The ground-state spin of Ni₁₃ as a 13-site fragment of the kagome lattice

All 13 sites are Ni²⁺ (s = 1). H = Σ J Sᵢ·Sⱼ over 16 bonds (model values, cm⁻¹):
J = 20 on 1–2, 1–3, 2–3, 2–4, 4–7, 4–8, 5–6, 6–7, 6–10, 7–8, 7–10, 8–9, 10–12, 11–12, 11–13, 12–13
Without diagonalizing, which total spin from 0 to 13 has the least energy E(S)? M is the total Sᶻ.

Bounds are rounded outwards (lower ones down, upper ones up). Differences and the percentage come from the printed bounds.

Lieb–Mattis fails on the loop 1–2–3–1, with its 3 antiferromagnetic bonds. A best collinear state turns 2, 5, 8, 10, 11 down and frustrates 1–3, 4–7, 6–7, 12–13, for an energy −320 + 2×80 = −160 and |M| = 3. Others tie with it at |M| = 1 and 5. A matrix-product state certifies E(1) ≤ −306.08. Any sector with a lower bound above that is out.

Split H − 40M into solvable pieces, whose minima add up to a lower bound. S(A) sums the spins on the sites A, and a ⊗ b → c gives the sizes of two spins and of their sum. M′ is a piece's own M:
  7.5 S₁·S₃ − 15M′ is least at 1 ⊗ 1 → 1: 7.5×(−1) − 15×1 = −22.5; likewise S₁₁·S₁₃
  10 S₂·S₄ − 10M′ is least at 1 ⊗ 1 → 0: 10×(−2) − 10×0 = −20; likewise S₁₀·S₁₂
  20 S₅·S₆ − 20M′ is least at 1 ⊗ 1 → 0: 20×(−2) − 20×0 = −40; likewise S₈·S₉
  2.5 S₂·S(1,4) − 5M′ is least at 1 ⊗ 2 → 1: 2.5×(−3) − 5×1 = −12.5; likewise S₂·S(3,4), S₁₂·S(10,11) and S₁₂·S(10,13)
  5 S₂·S(1,3,4) is least at 1 ⊗ 3 → 2: 5×(−4) = −20; likewise S₁₂·S(10,11,13)
  6.25 S(1,2,3)² − 20M′ is least at spin 1: 6.25×2 − 20×1 = −7.5; likewise S(11,12,13)²
  10 S(4,7,8)² − 20M′ is least at spin 0: 10×0 − 20×0 = 0; likewise S(6,7,10)²
Bonds in several pieces get their full J: 12.5 + 5 + 2.5 = 20 on 1–2; 12.5 + 7.5 = 20 on 1–3; 10 + 5 + 2×2.5 = 20 on 2–4 (and bonds equivalent by symmetry). The pieces' fields total 20 + 15 + 5 = 40 on 1, 3, 11, 13; 20 + 10 + 2×5 = 40 on 2, 4, 10, 12; 20 on 5, 9; 2×20 = 40 on 6, 7, 8. The field missing on single spins costs at most 2×20×1 = 40. Subtract the squares' s(s+1) terms, 195. The sum is −2×22.5 − 2×20 − 2×40 − 4×12.5 − 2×20 − 2×7.5 − 40 − 195 = −505, so at M = S, E(S) ≥ −505 + 40S. That reaches −306.08 at S ≈ 4.97, and excludes S ≥ 5.

A moment bound minimizes ⟨H⟩ requiring only ⟨O†O⟩ ≥ 0 for spin polynomials O of a given degree (at degree 3, scalars and vectors on connected sites), and that S² acts as S(S+1) in the moments used. Optimality adds two facts about a sector's lowest state: ⟨[H, Sᵢ·Sⱼ×Sₖ]⟩ = 0, and ⟨[O, [H, O]]⟩ ≥ 0 for O = Σ c Sᵢ·Sⱼ. Certified bounds on E(S) (costs are for S = 1), with a dash where one wasn't run:
S | multiplets | degree 1 (31 moments, <0.1 s) ≥ | degree 2 (934, 1 s) ≥ | + optimality (934, 2 s) ≥ | + degree 3 (1983, 5 s) ≥ | trial ≤
0 | 11,298 | −400.01 | −316.43 | −314.79 | −306.96 | −305.32
1 | 30,537 | −400.01 | −315.76 | −314.14 | −307.92 | −306.08
2 | 41,262 | −400.01 | −309.61 | −308.15 | −303.69 | −301.42
3 | 42,042 | −396.67 | −296.47 | – | – | –
4 | 35,178 | −386.51 | −276.23 | – | – | –
The spins not listed are already excluded.

Degree 1 removes none; degree 2 removes S = 3 and 4; optimality removes none; degree 3 removes S = 2. E(1) is enclosed to 1.84 cm⁻¹ (0.60% of 306.08). The bounds don't decide between S = 0 and 1. The trial energy for S = 0 is 0.76 cm⁻¹ above that for 1, and E(0) is enclosed to 1.64.

Uncertified mean ⟨Sᶻᵢ⟩ at M = S = 1 in the last relaxation (trial state in brackets): 0.24 (0.26) on {1,3,11,13}, −0.33 (−0.35) on {2,12}, 0.42 (0.45) on {4,10}, 0.21 (0.15) on {5,9}, −0.15 (−0.11) on {6,8}, −0.26 (−0.32) on {7}.